N-representability conditions along a potential curve: starting from 6 electrons in 6 orbitals of the anion C[CH-][SiH3] with its C2–H7 bond stretched to 1.30 Å

We compare three geometries.
A. The anion C₂H₇Si⁻ (SMILES C[CH-][SiH3], with its heavy atoms numbered from the left), with its C2–H7 bond stretched from 1.10 to 1.30 Å. Bond lengths in Å: C2–Si 1.80; Si–H8 1.54.
B. The anion C₂H₇Si⁻, with its C2–H7 bond stretched from 1.10 to 1.80 Å. Bond lengths in Å: Si–H8 1.54.
C. The anion C₂H₇Si⁻, with its C2–H7 bond stretched from 1.10 to 2.65 Å. Bond lengths in Å: C2–Si 1.80; Si–H8 1.54.

We keep 6 electrons in 6 atom-centred combinations of RHF/6-31G* orbitals, and freeze the other 28. They are 1 = sp(C2→Si), 2 = sp(Si→C2), 3 = sp(C2→H7), 4 = s(H7), 5 = sp(Si→H8), 6 = s(H8). At B, 3 = p(C2→H7). At C, 3 = p(C2→H7).

H = Σ h_pq E_pq + ½ Σ (pq|rs)(E_pq E_rs − δ_qr E_ps), where E_pq = a_p†a_q + b_p†b_q, and a and b annihilate up and down electrons. Our bounds are for this finite model, defined by these rounded integrals, with h_pq = h_qp, (pq|rs) = (qp|rs) = (rs|pq) and all others zero. Repulsion integrals under 8 were replaced by their mean field. All energies are in millihartree. H leaves out the nuclear repulsion and the frozen electrons' energy, which change with the geometry, so only the gaps can be compared between geometries. Each integral is given at A/B/C.
h11 = −2009/−1912/−1793, h22 = −1628/−1588/−1529, h33 = −1856/−1652/−1455, h44 = −1490/−1328/−1127, h55 = −1426/−1404/−1382, h66 = −1492/−1480/−1462, h12 = −374/−375/−379, h13 = −115/−85/−35, h14 = −45/−2/14, h15 = 54/34/26, h16 = −20/−22/−23, h23 = −34/6/24, h24 = −58/−33/−16, h25 = −133/−130/−124, h26 = 2/6/12, h34 = −283/−126/−31, h35 = −21/−32/−48, h36 = 22/25/30, h45 = 9/−1/−6, h46 = −3/4/7, h56 = −270/−281/−299
(11|11) = 783/789/790, (11|22) = 408/408/408, (11|33) = 613/594/582, (11|44) = 329/268/199, (11|55) = 290/288/286, (11|66) = 211/211/208, (22|22) = 474/472/468, (22|33) = 320/317/315, (22|44) = 224/198/161, (22|55) = 372/374/376, (22|66) = 271/271/271, (33|33) = 747/658/605, (33|44) = 431/330/228, (33|55) = 248/243/239, (33|66) = 184/182/180, (44|44) = 735/623/541, (44|55) = 185/167/141, (44|66) = 150/139/122, (55|55) = 447/451/458, (55|66) = 371/373/377, (66|66) = 728/732/742
(12|12) = 17/17/18, (13|13) = 60/61/61, (25|25) = 35/36/38, (34|34) = 12/10/0, (56|56) = 17/16/15
(11|12) = 18/21/24, (11|13) = 16/0/0, (11|14) = 17/0/0, (11|15) = −17/−19/−20, (11|16) = −8/0/0, (11|26) = 11/11/11, (11|34) = −27/−30/−28, (11|56) = −28/−25/−21, (22|12) = 35/35/36, (22|13) = 0/0/−8, (22|14) = 8/0/0, (22|23) = −13/−16/−13, (22|24) = 0/−10/−10, (22|25) = 19/19/20, (22|26) = 8/8/8, (33|13) = 29/23/8, (33|14) = 10/0/0, (33|15) = −18/−16/−16, (33|23) = 24/16/8, (33|26) = 8/8/8, (33|34) = −12/−23/−25, (33|56) = −29/−25/−20, (44|13) = 24/21/11, (44|15) = −10/0/0, (44|23) = 19/15/10, (44|34) = 0/−8/−8, (44|56) = −12/−8/0, (55|23) = −9/−10/−9, (55|25) = 19/18/18, (55|56) = 23/23/23, (66|25) = 14/13/11, (66|26) = −17/−17/−17, (66|56) = 22/21/19

We want one set of conditions that bounds the energy E of the lowest singlet well at all three geometries. Which are needed where? The variational 2-RDM (two-electron reduced density matrix) lower bound, or bootstrap, is a semidefinite program. Its unknowns are the one- and two-body moments (expectation values), and it minimizes ⟨H⟩ under conditions that the true state meets. The moments that it finds, the minimizer, need not be those of any state. They can be taken real, and averaged over spin rotations. We start with the sum rules ⟨N⟩ = 6, ⟨E_pq N⟩ = 6⟨E_pq⟩ and ⟨S²⟩ = 0, and with ⟨O†O⟩ ≥ 0 for every O that removes two electrons (the P condition), adds two (Q) or moves one (G). At each step we try further conditions, going on to larger ones, up to a limit, if none gains much. We shortlist them by their results, and from that list keep the cheapest that lowers the largest gap at least three quarters as much as the best.

For orbital 1, say, α1 = a1†a1, β1 = b1†b1, α1′ = 1 − α1, n1 = E11, m1 = 2 − n1, q1 = n1 − 1, S1 is its spin, and s1 projects on single occupation. Numbers are computed in floating point unless they are called proved. Proved bounds are rounded outwards. Unproved energies and gains can be off by 1 in their last digit, as we round them so that they add up. Working uses the printed numbers, an expectation value given without working uses the unrounded moments, and a 0 may be a small number rounded.

The upper bounds come from trial states. Their main configurations are given as the number of electrons in each orbital, with their weights rounded down.
At A, the lowest singlet eigenvector is at −6957.497, with 111111 19.2%, 111102 11.4%, 201111 9.1%, 110211 6.6%, 201102 5.3%, 021111 5.2%.
At B, the lowest singlet eigenvector is at −6413.639, with 111111 19.8%, 111102 11.7%, 201111 9.2%, 110211 9.0%, 200211 5.7%, 021111 5.5%.
At C, the lowest singlet eigenvector is at −5946.421, with 111111 17.4%, 110211 12.9%, 111102 10.1%, 200211 8.5%, 201111 7.5%, 110202 6.7%.

Step 1. P, Q and G leave gaps of 1.633, 2.631 and 3.536.

We look at A. We show a few of the moments, rounded, in units of 10⁻⁴. We mostly pick ones that differ a lot from the trial state's, or that a test below depends on.
moment | meaning | trial state | minimizer
S1·S3 | spin correlation of sp(C2→Si) and sp(C2→H7) | 135 | 177
S1·S5 | spin correlation of sp(C2→Si) and sp(Si→H8) | −44 | −97
S1·S6 | spin correlation of sp(C2→Si) and s(H8) | 2 | 55
S2·S5 | spin correlation of sp(Si→C2) and sp(Si→H8) | 25 | 81
S3·S4 | spin correlation of sp(C2→H7) and s(H7) | −4589 | −4620
E32 | an electron from sp(Si→C2) to sp(C2→H7) | 7 | 18
E52² | a pair from sp(Si→C2) to sp(Si→H8) | 1 | −42
Against the trial state, the minimizer changes the terms of H that move no electrons by −3.07. Among the others, it saves most on moving a pair from sp(Si→C2) to sp(Si→H8) (−0.15), then an electron from sp(Si→C2) to sp(C2→H7) (−0.10), then a pair from sp(C2→Si) to sp(C2→H7) (−0.08).

To find the numbered tests, we scan thousands of simple inequalities at the minimizer, and pick a few that it breaks, favouring short ones with a large estimated gain.

Erdahl's T1 condition is ⟨O†O + OO†⟩ ≥ 0 for any sum O of products of three annihilators. The three-body terms cancel.
(1) This tests the amplitude for moving two electrons from sp(C2→Si) and sp(C2→H7) to sp(Si→C2) and s(H7) with the T1 operators u = b1a3a4, v = a1b3a4 and w = a2a4b4, writing (u,v) for ⟨u†v + vu†⟩.
(u,u) = ⟨β1α3α4 + β1′α3′α4′⟩ = ⟨¼ + ¼ q1q3 + ¼ q1q4 + ¼ q3q4 − ⅓ S1·S3 − ⅓ S1·S4 + ⅓ S3·S4⟩ = 2500 + ¼(−392) + ¼(388) + ¼(−3833) − ⅓(177) − ⅓(−178) + ⅓(−4620) ≈ 1.1
(v,v) = ⟨α1β3α4 + α1′β3′α4′⟩ = ⟨¼ + ¼ q1q3 + ¼ q1q4 + ¼ q3q4 − ⅓ S1·S3 + ⅓ S1·S4 − ⅓ S3·S4⟩ = 2500 + ¼(−392) + ¼(388) + ¼(−3833) − ⅓(177) + ⅓(−178) − ⅓(−4620) ≈ 2962
(w,w) = ⟨α2α4β4 + α2′α4′β4′⟩ = ⟨½ − ½ s4 + ½ q2q4⟩ = 5000 − ½(6166) + ½(−370) = 1732
(u,v) = ⟨−a1†b3†b1a3⟩ = ⟨⅔ S1·S3⟩ = ⅔(177) = 118
(u,w) = ⟨a2†b4†b1a3⟩ = ⟨⅙ E21E43 + ⅓ E41E23⟩ = ⅙(8989) + ⅓(−4708) ≈ −71
(v,w) = ⟨−a2†b4†b3a1⟩ = ⟨−⅓ E21E43 − ⅙ E41E23⟩ = −⅓(8989) − ⅙(−4708) ≈ −2212
For O = 8u − v − w, (O,O) = 64(1.1) + 2962 + 1732 − 16(118) − 16(−71) + 2(−2212) ≈ −412, which is impossible. The trial state gives 137.

We look at B.
moment | meaning | trial state | minimizer
s4 | s(H7) singly occupied | 6318 | 6367
S1·S6 | spin correlation of sp(C2→Si) and s(H8) | 6 | 69
S2·S5 | spin correlation of sp(Si→C2) and sp(Si→H8) | 28 | 96
E31² | a pair from sp(C2→Si) to p(C2→H7) | −103 | −154
E32E42 | electrons from sp(Si→C2) to p(C2→H7) and from sp(Si→C2) to s(H7) | 27 | 180
Against the trial state, the minimizer changes the terms of H that move no electrons by −4.39. Among the others, it saves most on moving a pair from sp(C2→Si) to p(C2→H7) (−0.31), then an electron from p(C2→H7) to sp(Si→H8) (−0.19), then a pair from sp(Si→C2) to sp(Si→H8) (−0.18).

(2) This tests the amplitude for moving two electrons from sp(Si→C2) to p(C2→H7) and s(H7) with the T1 operators u = a3a4b4, v = a3b3a4 and w = a2b2a4.
(u,u) = ⟨α3α4β4 + α3′α4′β4′⟩ = ⟨½ − ½ s4 + ½ q3q4⟩ = 5000 − ½(6367) + ½(−3631) = 1
(v,v) = ⟨α3β3α4 + α3′β3′α4′⟩ = ⟨½ − ½ s3 + ½ q3q4⟩ = 5000 − ½(6332) + ½(−3631) = 18.5
(w,w) = ⟨α2β2α4 + α2′β2′α4′⟩ = ⟨½ − ½ s2 + ½ q2q4⟩ = 5000 − ½(5690) + ½(−658) = 1826
(u,v) = ⟨b4†b3 − b4†b3α3 − b4†b3α4⟩ = ⟨−½ E43n4 + ½ E43m3⟩ = −½(6064) + ½(6080) = 8
(u,w) = ⟨−a3†b4†b2a2⟩ = ⟨−½ E32E42⟩ = −½(180) = −90
(v,w) = ⟨a3†b3†b2a2⟩ = ⟨½ E32²⟩ = ½(−60) = −30
For O = 20u − 6v + w, (O,O) = 400(1) + 36(18.5) + 1826 − 240(8) + 40(−90) − 12(−30) = −2268, which is impossible. The trial state gives 3035.

We look at C.
moment | meaning | trial state | minimizer
s4 | s(H7) singly occupied | 5602 | 5692
S1·S6 | spin correlation of sp(C2→Si) and s(H8) | 19 | 89
S2·S5 | spin correlation of sp(Si→C2) and sp(Si→H8) | 38 | 120
E31² | a pair from sp(C2→Si) to p(C2→H7) | −160 | −251
E32E42 | electrons from sp(Si→C2) to p(C2→H7) and from sp(Si→C2) to s(H7) | 73 | 228
Against the trial state, the minimizer changes the terms of H that move no electrons by −4.93. Among the others, it saves most on moving a pair from sp(C2→Si) to p(C2→H7) (−0.56), then an electron from p(C2→H7) to sp(Si→H8) (−0.45), then a pair from sp(Si→C2) to sp(Si→H8) (−0.29).

(3) This tests the amplitude for moving two electrons from sp(Si→C2) to p(C2→H7) and s(H7) with the T1 operators u = a3a4b4, v = a2b2a4 and w = a3b3a6.
(u,u) = ⟨α3α4β4 + α3′α4′β4′⟩ = ⟨½ − ½ s4 + ½ q3q4⟩ = 5000 − ½(5692) + ½(−4305) = 1.5
(v,v) = ⟨α2β2α4 + α2′β2′α4′⟩ = ⟨½ − ½ s2 + ½ q2q4⟩ = 5000 − ½(5663) + ½(−1024) = 1656.5
(w,w) = ⟨α3β3α6 + α3′β3′α6′⟩ = ⟨½ − ½ s3 + ½ q3q6⟩ = 5000 − ½(5571) + ½(−670) = 1879.5
(u,v) = ⟨−a3†b4†b2a2⟩ = ⟨−½ E32E42⟩ = −½(228) = −114
(u,w) = ⟨−a6†b3†b4a4⟩ = ⟨−½ E34E64⟩ = −½(−135) = 67.5
(v,w) = 0
For O = 20u + v − w, (O,O) = 400(1.5) + 1656.5 + 1879.5 + 40(−114) − 40(67.5) − 2(0) = −3124, which is impossible. The trial state gives 2789. Mixing in 3124/5913 ≈ 53% of the trial state would repair it, so alone it can close at most that much of the gap.

T2 is like T1, but for products of a creator followed by two annihilators. Braces limit O to some orbitals. Three sets in braces give the orbitals for each of O's three factors. Doublet or quartet limits O to that spin. We can ask that a few orbitals have a positive reduced density matrix, with only the electron numbers and spins that the other orbitals can complete. Its higher moments are new unknowns, shared with any other condition on those orbitals.
A condition's cost is its number of Lagrange multipliers: one for an equation or inequality, and r(r + 1)/2 for each spin block with r rows, which makes 2034 for P, Q and G. Its gain is the rise in the bound when we add it and solve again.
To search for good orbitals for a type of condition, we estimate the gains of many choices at one geometry, solve with up to three of the most promising, and list the best at that geometry. Other candidates may just take the orbitals of a numbered test. In all we solve with 19 conditions, and list 12.
condition | cost | gain at A | gain at B | gain at C | largest gap
(3) alone | 1 | 0.000 | 0.047 | 0.098 | 3.438
(1) with any coefficients | 6 | 0.193 | 0.093 | 0.000 | 3.536
(2) with any coefficients | 6 | 0.008 | 0.086 | 0.069 | 3.467
T1 on {4}{2,3}{2,3,4} | 22 | 0.032 | 0.100 | 0.126 | 3.410
T1 on {4}{1,2}{3,4} | 24 | 0.297 | 0.290 | 0.173 | 3.363
quartet T2 on {1,2,3,6}†{1,4}{3,4} | 78 | 0.259 | 0.226 | 0.116 | 3.420
density matrix of {1,3,4} | 105 | 0.497 | 0.656 | 0.549 | 2.987
T1 on {2,3}{4,6}{2,3,4} | 115 | 0.133 | 0.180 | 0.229 | 3.307
quartet T2 on {1,3,4}†{1,3,4}{2,3,4} | 171 | 0.352 | 0.471 | 0.479 | 3.057
quartet T1 | 210 | 0.132 | 0.273 | 0.509 | 3.027
T1 on {1,2,3,4} | 220 | 0.470 | 0.712 | 0.851 | 2.685
T1 on {2,4}{3,4}{1,2,4,5} | 238 | 0.602 | 0.922 | 1.104 | 2.432
We keep T1 on {1,2,3,4}, and the gaps become 1.163, 1.919 and 2.685.

Step 2. The largest gap is at C.
moment | meaning | trial state | minimizer
q4q6 | excess electrons in s(H7) times excess electrons in s(H8) | 660 | 609
S1·S6 | spin correlation of sp(C2→Si) and s(H8) | 19 | 88
S2·S5 | spin correlation of sp(Si→C2) and sp(Si→H8) | 38 | 117
S4·S5 | spin correlation of s(H7) and sp(Si→H8) | −23 | −60
E53 | an electron from p(C2→H7) to sp(Si→H8) | 718 | 798

(4) This tests the amplitude for moving an electron from sp(Si→C2) to s(H8) with the T1 operators u = a4a5a6, v = a2a4a5 and w = a2a4a6.
(u,u) = ⟨α4α5α6 + α4′α5′α6′⟩ = ⟨¼ + ¼ q4q5 + ¼ q4q6 + ¼ q5q6 + ⅓ S4·S5 + ⅓ S4·S6 + ⅓ S5·S6⟩ = 9
(v,v) = ⟨α2α4α5 + α2′α4′α5′⟩ = ⟨¼ + ¼ q2q4 + ¼ q2q5 + ¼ q4q5 + ⅓ S2·S4 + ⅓ S2·S5 + ⅓ S4·S5⟩ = 2206
(w,w) = ⟨α2α4α6 + α2′α4′α6′⟩ = ⟨¼ + ¼ q2q4 + ¼ q2q6 + ¼ q4q6 + ⅓ S2·S4 + ⅓ S2·S6 + ⅓ S4·S6⟩ = 2354
(u,v) = ⟨−a6†a2 + a6†a2α4 + a6†a2α5⟩ = ⟨−⅙ E62 + ⅙ E62q4 + ⅙ E62q5 − ⅙ E42E64 − ⅙ E52E65⟩ = −151
(u,w) = ⟨a5†a2 − a5†a2α4 − a5†a2α6⟩ = ⟨⅙ E52 − ⅙ E52q4 − ⅙ E52q6 + ⅙ E42E54 + ⅙ E62E56⟩ = −137
(v,w) = ⟨−a6†a5 + a6†a5α2 + a6†a5α4⟩ = ⟨−⅙ E65 + ⅙ E65q2 + ⅙ E65q4 − ⅙ E25E62 − ⅙ E45E64⟩ = 626
For O = 20u + v + w, (O,O) = 400(9) + 2206 + 2354 + 40(−151) + 40(−137) + 2(626) = −2108, which is impossible. The trial state gives 1608. So alone it can close at most 2108/3716 ≈ 57% of the gap.

We solve with 29 conditions, and list 12. From a long list like this one we also drop some at random, but never the best of all at that geometry.
condition | cost | gain at A | gain at B | gain at C | largest gap
(4) alone | 1 | 0.000 | 0.000 | 0.079 | 2.606
density matrix of {1,2,5} | 105 | 0.130 | 0.140 | 0.196 | 2.489
T2 on {1,2,3,4,5,6}†{4}{3,4} | 192 | 0.079 | 0.149 | 0.098 | 2.587
T1 on {1,2,3,5} | 220 | 0.058 | 0.152 | 0.292 | 2.393
T2 on {1,2,3,5,6}†{3,4}{3,4} | 225 | 0.090 | 0.190 | 0.148 | 2.537
T1 on {1,6}{2,6}{2,4,5,6} | 238 | 0.170 | 0.215 | 0.219 | 2.466
T1 on {1,3}{1,2,3}{1,4,5} | 259 | 0.091 | 0.165 | 0.459 | 2.226
density matrices of {1,2,5}, {1,2,6} and {2,5,6} | 315 | 0.207 | 0.236 | 0.309 | 2.376
density matrix of {1,2,4,6} | 860 | 0.369 | 0.685 | 1.128 | 1.557
T1 on {1,2,3,4,5} | 875 | 0.442 | 0.768 | 1.191 | 1.494
T2 on {1,2,3,4}†{1,2}{2,4,5} | 1200 | 0.075 | 0.215 | 0.427 | 2.258
T1 on {1,3,6}{2,3,6}{1,2,4,5,6} | 1312 | 0.655 | 0.965 | 1.428 | 1.257
We keep the density matrix of {1,2,4,6}, and the gaps become 0.794, 1.234 and 1.557.

Step 3. The largest gap is at C.
moment | meaning | trial state | minimizer
S1·S5 | spin correlation of sp(C2→Si) and sp(Si→H8) | −61 | −89
S1·S6 | spin correlation of sp(C2→Si) and s(H8) | 19 | 39
S2·S5 | spin correlation of sp(Si→C2) and sp(Si→H8) | 38 | 66
E52 | an electron from sp(Si→C2) to sp(Si→H8) | 825 | 838
E53 | an electron from p(C2→H7) to sp(Si→H8) | 718 | 772

We solve with 12 conditions, and list 6.
condition | cost | gain at A | gain at B | gain at C | largest gap
quartet T1 | 210 | 0.255 | 0.205 | 0.193 | 1.364
quartet T2 on {1,2,3,4}†{1,3,4,5}{2,3,4,5} | 820 | 0.313 | 0.371 | 0.340 | 1.217
density matrix of {1,2,3,4} | 860 | 0.260 | 0.485 | 0.522 | 1.035
T1 on {1,2,3,4,5} | 875 | 0.336 | 0.413 | 0.414 | 1.143
quartet T2 on {1,2,3}†{1,3,4,5,6}{2,3,4,5,6} | 1035 | 0.277 | 0.306 | 0.354 | 1.203
quartet T2 on {1,2,3,4,5}†{1,2,3,4}{2,3,4,6} | 1275 | 0.362 | 0.431 | 0.386 | 1.171
We keep the density matrix of {1,2,3,4}, and the gaps become 0.534, 0.749 and 1.035.

Step 4. The largest gap is at C. The unit is now 10⁻⁵.
moment | meaning | trial state | minimizer
q2q5 | excess electrons in sp(Si→C2) times excess electrons in sp(Si→H8) | 1744 | 1265
S1·S6 | spin correlation of sp(C2→Si) and s(H8) | 189 | 429
S2·S5 | spin correlation of sp(Si→C2) and sp(Si→H8) | 381 | 649
S2·S6 | spin correlation of sp(Si→C2) and s(H8) | −574 | −828
E53 | an electron from p(C2→H7) to sp(Si→H8) | 7176 | 7600

(5) This tests the amplitude for moving an electron from sp(C2→Si) to sp(Si→C2) with the T1 operators u = a2a5a6, v = a1a5a6 and w = a1a3a4.
(u,u) = ⟨α2α5α6 + α2′α5′α6′⟩ = ⟨¼ + ¼ q2q5 + ¼ q2q6 + ¼ q5q6 + ⅓ S2·S5 + ⅓ S2·S6 + ⅓ S5·S6⟩ = 201
(v,v) = ⟨α1α5α6 + α1′α5′α6′⟩ = ⟨¼ + ¼ q1q5 + ¼ q1q6 + ¼ q5q6 + ⅓ S1·S5 + ⅓ S1·S6 + ⅓ S5·S6⟩ = 366
(w,w) = ⟨α1α3α4 + α1′α3′α4′⟩ = ⟨¼ + ¼ q1q3 + ¼ q1q4 + ¼ q3q4 + ⅓ S1·S3 + ⅓ S1·S4 + ⅓ S3·S4⟩ = 201
(u,v) = ⟨−a2†a1 + a2†a1α5 + a2†a1α6⟩ = ⟨−⅙ E21 + ⅙ E21q5 + ⅙ E21q6 − ⅙ E51E25 − ⅙ E61E26⟩ = 264
(u,w) = 0
(v,w) = ⟨a5†a6†a4a3⟩ = ⟨⅙ E53E64 − ⅙ E63E54⟩ = −107
For O = 5u − 4v − 2w, (O,O) = 25(201) + 16(366) + 4(201) − 40(264) − 20(0) + 16(−107) = −587, which is impossible. The trial state gives 311. So alone it can close at most 587/898 ≈ 65% of the gap.

T2′ extends T2 by letting each of its two squares add its own single annihilators, on any of the same orbitals, to O.
We solve with 23 conditions, and list 12.
condition | cost | gain at A | gain at B | gain at C | largest gap
(5) alone | 1 | 0.000 | 0.000 | 0.011 | 1.024
(5) with any coefficients | 6 | 0.001 | 0.000 | 0.011 | 1.024
density matrix of {1,2,5} | 105 | 0.001 | 0.002 | 0.003 | 1.032
quartet T1 | 210 | 0.214 | 0.170 | 0.159 | 0.876
density matrix of {2,3,5,6} | 860 | 0.233 | 0.304 | 0.352 | 0.683
density matrix of {1,4,5,6} | 860 | 0.184 | 0.234 | 0.352 | 0.683
T1 on {2,6}{2,3,5}{1,3,4,5,6} | 925 | 0.247 | 0.214 | 0.239 | 0.796
quartet T2 on {1,2,3,5,6}†{2,4,5,6}{3,4,5,6} | 1275 | 0.176 | 0.159 | 0.179 | 0.856
T2 on {3,4,5}†{2,4,5}{3,5,6} | 1626 | 0.001 | 0.001 | 0.010 | 1.025
all of T1 | 2695 | 0.325 | 0.393 | 0.539 | 0.496
T2′ on {2,3,4,5}†{3,4,5,6}{3,4,5,6} | 3075 | 0.014 | 0.022 | 0.085 | 0.950
T2 on {2,3,4,5,6}†{5,6}{2,3,4,5,6} | 3870 | 0.087 | 0.102 | 0.196 | 0.839
We keep all of T1, and the gaps become 0.209, 0.356 and 0.496.

Step 5. The largest gap is at C. The unit is now 10⁻⁴.
moment | meaning | trial state | minimizer
S1·S5 | spin correlation of sp(C2→Si) and sp(Si→H8) | −61 | −69
S1·S6 | spin correlation of sp(C2→Si) and s(H8) | 19 | 26
S2·S5 | spin correlation of sp(Si→C2) and sp(Si→H8) | 38 | 47
E51 | an electron from sp(C2→Si) to sp(Si→H8) | 267 | 269
E53 | an electron from p(C2→H7) to sp(Si→H8) | 718 | 731

We solve with 4 conditions, and list 2.
condition | cost | gain at A | gain at B | gain at C | largest gap
density matrix of {1,3,5,6} | 860 | 0.064 | 0.153 | 0.271 | 0.225
quartet T2 | 4095 | 0.027 | 0.057 | 0.064 | 0.432
We keep the density matrix of {1,3,5,6}, and the gaps become 0.145, 0.203 and 0.225.

The non-parallelity error, the largest gap less the smallest, has gone from 1.903 to 0.080. For comparison, P, Q and G would leave 0.329, 0.564 and 0.695 with all of T1 at a cost of 2695, or 0.021, 0.036 and 0.051 with all of T2′ at a cost of 30201.

For the conditions that we kept, the Lagrange multipliers write H as a constant plus terms with nonnegative expectation values (a sum-of-squares certificate, too long to print). Rounding them and the trial states, checking in exact arithmetic and rounding the result outwards proves −6957.644 ≤ E(A) ≤ −6957.497, −6413.843 ≤ E(B) ≤ −6413.638 and −5946.647 ≤ E(C) ≤ −5946.420.
Evaluating the certificate in the trial state shows where the remaining gap at C is, rounded so as to add up: 0.008 in P, 0.008 in Q, 0.047 in G, 0.011 in the density matrix of {1,2,4,6}, 0.053 in the density matrix of {1,2,3,4}, 0.066 in all of T1 and 0.032 in the density matrix of {1,3,5,6}. The other condition has under 0.001.